Moment hierarchy for the spin-1/2 Heisenberg model on a four-coordinated hexagonal net

Spins 1/2 sit on an infinite four-coordinated hexagonal net. Its 3D cell has six sites (A1 to A6), and A2(1,1,1) is A2 shifted by (1,1,1) cells. Each cell's twelve bonds are equivalent, with J = 1: A1–A2, A1–A2(1,1,1), A1–A3, A1–A3(0,1,1), A2–A6, A2–A6(−1,0,−1), A3–A4, A3–A4(1,0,−1), A4–A5, A4–A5(−1,−1,1), A5–A6, A5–A6(0,1,−1).
H = Σ J Sᵢ·Sⱼ counts each bond once, with ħ = 1. Bound the ground-state energy per site, e.

Bounds and proved ranges are rounded outwards (lower ends down, upper ends up), and a tiny safety margin can shift even round values. Gaps and percentages come from the printed numbers.

Let c be the mean of ⟨S·S⟩ over the bonds. Then e = 2c. Squares give a first bound. Their four-spin terms cancel by S×S = iS, and an unbonded pair is given its extreme S·S.
Let S be A1's spin, and L the sum over A2, A2(1,1,1), A3, A3(0,1,1). For U = −3S − 0.5 L + iS×L and V = 1.5 + S·L,
  0 ≤ U†·U + V² = 9 + 10S·L + L².
On average S·L = 4c and L² ≤ 6, so 40c ≥ −15.
Multiplying by 0.05 gives e ≥ −0.7500.

Any state bounds e from above. These repeat a unit along the given cell vectors, perhaps with commuting or disjoint gates on top, so that interval arithmetic can evaluate them on the infinite lattice.
optimized unit | repeated by | e ≤
six unentangled spins | (1,0,0) (0,1,0) (0,0,1) | −0.5 + 10⁻⁶
six spins with 12 commuting gates exp(−iθSᶻSᶻ), one a bond, in local axes | (1,0,0) (0,1,0) (0,0,1) | −0.6394
one 12-site cluster | (1,0,0) (0,1,0) (0,0,2) | −0.5866
one 12-site cluster joined by three 4-site gates | (1,2,0) (1,0,0) (0,0,1) | −0.6333

The matrix ⟨P†Q⟩ over any list of operators is positive semidefinite in every state. A ground state averaged over symmetries keeps its energy, so entries can be equated under translations and 24 point operations, and many vanish or coincide by spin symmetries and time reversal. Optimizing over the remaining entries, or moments, is a semidefinite program, whose dual certificate is verified in interval arithmetic. The list is centred on A1, with 1 included, and reach is the sum of an operator's sites' distances from the centre, in bonds. For example, with A1, A2, A3 as sites 0 to 2, the matrix's real part, summed over components, includes
P \ Q | S₀ | S₁ | S₂ | iS₀×S₁ | iS₀×S₂
S₀ | 3/4 | c | c | −c | −c
S₁ | c | 3/4 | ⟨S₁·S₂⟩ | c | 0
S₂ | c | ⟨S₁·S₂⟩ | 3/4 | 0 | c
iS₀×S₁ | −c | c | 0 | 3/8 − (1/2)c | (1/2)⟨S₁·S₂⟩
iS₀×S₂ | −c | 0 | c | (1/2)⟨S₁·S₂⟩ | 3/8 − (1/2)c

rung | operators added (how many) | moments | e ≥ | relative gap to −0.6394 | seconds
1 | Sᵢ to reach 1 (5) | 4 | −1.5001 | 135% | <0.1
2 | Sᵢ to reach 3 (51) | 113 | −1.5001 | 135% | <0.1
3 | Sᵢ·Sⱼ on bonds to reach 5 (52) | 276 | −1.0001 | 56% | <0.1
4 | Sᵢ×Sⱼ on bonds to reach 5 (52) | 602 | −0.7022 | 9.8% | 0.3
5 | rank-2 SᵢSⱼ on bonds to reach 5 (52) | 602 | −0.7022 | 9.8% | 0.5
6 | products of spins two steps apart to reach 2 (54) | 1054 | −0.6883 | 7.6% | 1
7 | three-spin products to reach 3 (72) | 1345 | −0.6831 | 6.8% | 2
8 | Sᵢ to reach 4 (139); Sᵢ·Sⱼ on bonds to reach 7 (152); Sᵢ×Sⱼ on bonds to reach 7 (152) | 4399 | −0.6760 | 5.7% | 45
Rank 2 is the symmetric traceless part of the tensor product, and pairs two steps apart get all three products. Three-spin products live on connected triples, as Sᵢ(Sⱼ·Sₖ) and Sᵢ·(Sⱼ×Sₖ). The levels of a four-arm star require 4c ≥ −1.5, but rungs 1, 2 and 3 have −3.000, −3.000 and −2.000. Rung 4 has −1.404.

Starting from rung 7's −0.6831, each group of operators is either dropped or extended by one shell, and the extensions' gains were used to choose rung 8:
operators | e ≥ if dropped | next reach (how many) | moments | e ≥ if extended
Sᵢ | −0.6951 | 4 (139) | 2233 | −0.6795
Sᵢ·Sⱼ on bonds | −0.6831 | 7 (152) | 2067 | −0.6831
Sᵢ×Sⱼ on bonds | −0.6955 | 7 (152) | 2789 | −0.6770
rank-2 SᵢSⱼ on bonds | −0.6831 | not run | – | –
products of spins two steps apart | −0.6858 | 4 (204) | 3126 | −0.6802
three-spin products | −0.6883 | 5 (120) | 2243 | −0.6799
Dropping Sᵢ×Sⱼ on bonds costs most, 0.0124 or 28% of that rung's gap. Of the extensions that were run, that of Sᵢ×Sⱼ on bonds gains most, 0.0061 or 14% of that rung's gap. Adding Sᵢ·Sⱼ on bonds gained 0.5 at first, but none of that is lost by dropping them now.

Rung 8 raises the −0.7500 worked out above to −0.6760, with a separate certificate that isn't printed. So −0.6760 ≤ e ≤ −0.6394, which is 0.1394 to 0.1760 below the unentangled state's −0.5. Quantum Monte Carlo on 1728 sites at temperature 1/40 gives an uncertified −0.6538 ± 0.0001, 61% of the way from the lower bound to the upper. Minimizing and maximizing a mean under rung 7 and e ≤ −0.6394 bounds it too.
symmetry-averaged mean | rung 8, uncertified | proved range
S·S on A1–A4 (2 steps) | 0.191 | 0.080 to 0.243
S·S on A1–A4(1,0,−1) (2 steps) | 0.189 | 0.078 to 0.243
S·S on A1–A5 (3 steps) | −0.185 | −0.350 to 0.027
S·S on A1–A2(1,0,0) (3 steps) | −0.177 | −0.304 to 0.017
S·S on A1–A4(1,0,0) (4 steps) | 0.174 | ≥ −0.136

At other values of the spin S, rung 7 and a state with commuting gates, its repeating unit and angles chosen afresh for each row, give these bounds, beside the rung's uncertified means, all divided by S²:
S | e/S² ≥ | e/S² ≤ | relative gap | c | S·S on A1–A4
1 | −2.3388 | −2.2649 | 3.3% | −1.17 | 0.88
3/2 | −2.2182 | −2.1734 | 2.1% | −1.11 | 0.92
2 | −2.1606 | −2.1288 | 1.5% | −1.08 | 0.94
5/2 | −2.1270 | −2.1024 | 1.2% | −1.06 | 0.95
3 | −2.1050 | −2.0850 | 0.96% | −1.05 | 0.96